Ground-state phase diagram of the Ising model on the rectangular lattice

The infinite rectangular lattice consists of the integer points (x, y), with metric R² = x² + 2y². Each site has a spin σ = ±1, and H = Σ J σᵢσⱼ, counting each pair once, with couplings labelled by symmetry class.

class | R² | example | pairs per site
1 | 1 | (0,0) to (1,0) | 1
2 | 2 | (0,0) to (0,1) | 1
4 | 4 | (0,0) to (2,0) | 1

Bound the ground-state energy per site, E₀, for all real J₁, J₂ and J₄.

With spatial averages C = ⟨σᵢσⱼ⟩, the energy per site is E = J₁C₁ + J₂C₂ + J₄C₄. An inequality that holds in every state of a small cluster can be averaged over all the cluster's symmetry images. That makes it a linear constraint on these moments in any configuration, periodic or not. Below, a, b, c, … are the values on a cluster's sites, in order, and brackets give the classes of their pairs.

On the straight row a (0,0), b (1,0), c (2,0) [ab, bc in class 1; ac in 4], ⟨(a−b+c)²⟩ = 3 − 4C₁ + 2C₄ ≥ 1, as the sum is odd, so L₁ = 1 − 2C₁ + C₄ ≥ 0.
On the sites of L₁, (a+b+c)² ≥ 1 gives L₂ = 1 + 2C₁ + C₄ ≥ 0.

These, with the obvious 1 + C₂ ≥ 0, 1 − C₂ ≥ 0 and 1 − C₄ ≥ 0, enclose a polytope with 6 vertices. As E is linear, its least value at a vertex bounds E₀ from below.

vertex | k with Lₖ = 0 | C₁ | C₂ | C₄ | E
I | 1 | 1 | 1 | 1 | J₁ + J₂ + J₄
II | 1 | 1 | −1 | 1 | J₁ − J₂ + J₄
III | 2 | −1 | 1 | 1 | J₂ + J₄ − J₁
IV | 2 | −1 | −1 | 1 | J₄ − J₁ − J₂
V | 1, 2 | 0 | 1 | −1 | J₂ − J₄
VI | 1, 2 | 0 | −1 | −1 | −J₂ − J₄

Periodic structures realize these:
I: σ = +1 everywhere.
II: σ = −1 only where y ≡ 0 mod 2 (2-site cell).
III: σ = −1 only where x ≡ 0 mod 2 (2-site cell).
IV: σ = −1 only where x + y ≡ 0 mod 2 (2-site cell).
V: σ = −1 only where x ≡ 0, 1 mod 4 (4-site cell).
VI: σ = −1 only where x + 2y ≡ 0, 1 mod 4 (4-site cell).

As all 6 are realized, the bound is always exact. A realized vertex is a ground state wherever no adjacent vertex (in brackets) is lower:
I: J₂ ≤ 0 (II), J₁ ≤ 0 (III), J₁ + 2J₄ ≤ 0 (V).
II: J₂ ≥ 0 (I), J₁ ≤ 0 (IV), J₁ + 2J₄ ≤ 0 (VI).
III: J₁ ≥ 0 (I), J₂ ≤ 0 (IV), J₁ ≥ 2J₄ (V).
IV: J₁ ≥ 0 (II), J₂ ≥ 0 (III), J₁ ≥ 2J₄ (VI).
V: J₁ + 2J₄ ≥ 0 (I), 2J₄ ≥ J₁ (III), J₂ ≤ 0 (VI).
VI: J₁ + 2J₄ ≥ 0 (II), 2J₄ ≥ J₁ (IV), J₂ ≥ 0 (V).

The last table starts from the box in which each moment has its own range, and admits the Lₖ by cluster size. It counts the region's vertices and those that a structure realizes. The searches whose results were kept took 0.4 s.

inequalities | vertices | realized | relative volume
none | 8 | 4 | 2.00
up to 3 sites | 6 | 6 | 1.00